Ground state of 3 logarithmic charges on the half-line x > −1 beside 2 fixed charges

3 classical unit charges move on the half-line x > −1, with the pair energy −ln|x − x′|. Each also has the energy U(x) = x − 2 ln|x + 1| − 3 ln|x|, from a uniform field, a charge 2 fixed at −1 and a charge 3 fixed at 0. Find the lowest energy E₀, and how many charges lie on each side of 0.

Bounds, including the cost of any other n, are rounded outwards (lower ones down, upper ones up). Gaps come from the printed bounds.

With the order fixed, and the number n of charges left of 0, every term is convex, so the energy lies above its tangent plane and a stationary point is that sector's minimum. Following Stieltjes, let y = Π(x − x_i). The force on x_i from the other mobile charges is y″/(2y′), and must equal U′ = 1 − 2/(x + 1) − 3/x. So (x² + x)y″ + (−2x² + 8x + 6)y′ vanishes at all 3 zeros of y, and is a multiple of y. The leading power fixes the factor as −6x + λ, with λ still free.

Moving −6xy to the left leaves a tridiagonal eigenvalue problem for λ:
1 ↦ 6x
x ↦ 4x² + 8x + 6
x² ↦ 2x³ + 18x² + 14x
x³ ↦ 30x³ + 24x²
The leading minors of λ minus this matrix, by the three-term recursion, are
λ
λ² − 8λ − 36
λ³ − 26λ² + 52λ + 648
λ⁴ − 56λ³ + 784λ² − 528λ − 17712

The last has 4 real roots. Each gives a y with a different n, as isolating its zeros in interval arithmetic shows, so every sector is covered. Σx and E use the unrounded zeros.
λ | Σx | zeros | n | E, at least
−3.918 | 16.959 | 2.847, 5.313, 8.799 | 0 | −12.593632
6.944 | 11.528 | −0.659, 4.295, 7.892 | 1 | −8.3693
19.371 | 5.314 | −0.766, −0.482, 6.563 | 2 | 0.1483
33.603 | −1.802 | −0.826, −0.613, −0.362 | 3 | 13.2805
Each sector attains its E, so −12.593632 ≤ E₀ ≤ −12.593631, with n = 0. Any other n costs at least 4.2 more. For n = 0, y ≈ x³ − 16.96x² + 86.93x − 133.1.

Cluster bounds, for comparison. Averaging over all subsets of m charges, E is 6/(m(m − 1)) times the mean energy of a subset in the weaker field tU, with t = (m − 1)/2. The same equation gives a subset's minimum. The last column is the gap per pair, relative to the unit coupling.
m | t | best positions | minimum | factor | lower bound | gap
2 | 1/2 | 3.21, 8.095 | −4.46513 | 3 | −13.396 | 27%